Is there a gap in a qutrit chain with the moves 02 ↔ 11 and 10 ↔ 21?

Each site of an infinite chain has the states |0⟩, |1⟩, |2⟩, and H = Σhᵢ, where hᵢ acts on 2 consecutive sites as P₁ + P₂ + 2P₃, with orthogonal projectors on
P₁: |02⟩ − 2|11⟩
P₂: 3|10⟩ − 2|21⟩
P₃: the span of |12⟩, |20⟩, |22⟩
Bound Δ, the infimum of the positive spectrum over all finite defects and domain walls between zero-energy states.

All bounds are rounded outwards (lower ones down, upper ones up). The percentage width comes from the printed bounds, as does the percentage after “at least”, which is rounded down.

Up to period 3, the repeating pattern on which no term acts is 0.

Upper bounds. H maps a finite defect in such patterns only to other shapes and positions of it, and any positive level among these is at least Δ. A search of hundreds of defects for low levels gave these examples:
- …000 2222 000… and …000 11222 000… form a closed class, which stays in place. On it 5H = [[41,−2], [−2,44]]. Here the lowest level is 8.
- …000 222 000… and …000 1122 000… form a closed class, which stays in place. On it 5H = [[31,−2], [−2,34]]. Here the lowest level is 6.
- …000 12 000… cannot move. On it H = 4.
- …000 1 000… reaches more than 1000 shapes. Keeping 3, 10, 40, 200, 1000 of them, always adding the narrowest neighbour (widths up to 3, 4, 10, 42, 202), and minimizing ⟨H²⟩/⟨H⟩, which ignores zero modes, gives Δ ≤ 0.543, 0.37019, 0.369325, 0.369325, 0.369325.

On 3 sites, h₁+h₂ splits the strings on which it acts into connected classes:
002 011: [[1,−2], [−2,4]]/5, eigenvalues 0, 1
010 021 102 111 212: [[45,−30,0,0,0], [−30,33,0,−26,0], [0,0,58,−26,−30], [0,−26,−26,104,0], [0,0,−30,0,150]]/65, characteristic polynomial 4225x⁵ − 25350x⁴ + 53001x³ − 45604x² + 14340x − 648, eigenvalues 0.0538, 0.613, 1.02, 1.85, …
012 (and 2 more with this spectrum): 2
020 110 121: [[143,−26,0], [−26,97,−30], [0,−30,150]]/65, characteristic polynomial 65x³ − 390x² + 743x − 438, eigenvalues 1.15, 2.24, 2.60
022 112: [[11,−2], [−2,14]]/5, eigenvalues 2, 3
100 210 221: [[9,−6,0], [−6,13,−6], [0,−6,30]]/13, characteristic polynomial 169x³ − 676x² + 705x − 162, eigenvalues 0.320, 1.21, 2.47
101 202 211: [[45,0,−30], [0,143,−26], [−30,−26,72]]/65, characteristic polynomial 65x³ − 260x² + 283x − 72, eigenvalues 0.367, 1.29, 2.34
120 (and 3 more with this spectrum): 4

A short certificate, checked exactly, is M = 0.55{h₁,h₂} + 0.45{h₂,h₃} + {h₁,h₃} + ΣᵢΣ_P aᵢ(P) g(P) Pᵢ ≥ 0, where h = Σg(P) P:
projector | g | a₁, a₂, a₃ | g − Σa
P₁ | 1 | −0.2, 0.6, 0.46 | 0.14
P₂ | 1 | 0.21, 0.5, 0.15 | 0.14
P₃ | 2 | 0.4, 1.2, 0.26 | 0.14
The anticommutators have total weight 1 at each distance up to 2, as in H², and farther terms commute and have products ≥ 0. So the translates of M add up to at most H² − 0.14H, and Δ ≥ 0.14.

Lower bounds. Let εₘ be the least nonzero level of m consecutive terms with open ends. Terms more than 1 apart commute, so their products are ≥ 0, and ‖h‖ ≤ 2. Squaring the block and adding its translates, as Knabe did, then gives Δ ≥ (mεₘ − 2)/(m − 1), which no length below makes positive. More flexibly, a semidefinite program makes Σᵢⱼhᵢhⱼ/(m − |i − j|) − γΣhᵢ/m + Y⊗1 − 1⊗Y ≥ 0 on the block, where Y acts on the excited states of m − 1 terms, within each class of strings that they connect. Over all translates Y cancels and only distant products are missing, so H² ≥ γH and Δ ≥ γ.
m | largest matrix | εₘ ≥ | in the class of | unknowns in Y | γ | seconds
2 | 5 | 0.0538 | 010 | 5 | fails (≈ −0.84) | 0.03
3 | 11 | 0.0539 | 0010 | 44 | 0.3671 | 0.08
4 | 22 | 0.0539 | 00010 | 237 | 0.369313 | 0.3
5 | 54 | 0.0539 | 000010 | – | not run | 0.09
6 | 143 | 0.0539 | 0000010 | – | not run | 0.3

What mattered at m = 4. Each version of that inequality is limited by a worst block state (uncertified), whose products at distance 0, 1, … add up to about the best γ, in units of its energy. With Y = 0 it has ≈0, <1, 52, 48% of its energy on successive terms, whereas Y forces equal shares.
version | % of its energy in the leading parts of h | products by distance | γ
Y = 0 | P₁: 79, P₂: 18, P₃: 3 | 1.027, −1.302, 0.009, ≈0 | none
no products beyond distance 1 | P₂: 71, P₃: 16, P₁: 13 | 1.159, −0.993 | 0.166
full | P₂: 86, P₁: 8, P₃: 6 | 1.060, −0.824, 0.131, 0.002 | 0.369313

So 0.369313 ≤ Δ ≤ 0.369325, a width of 0.0032% of the upper bound. The level ε₆ ≤ 0.0540, with ≈0, ≈0, ≈0, <1, 51, 49% of its energy on successive terms, lies at least 85% below Δ: the ends put it inside the bulk gap.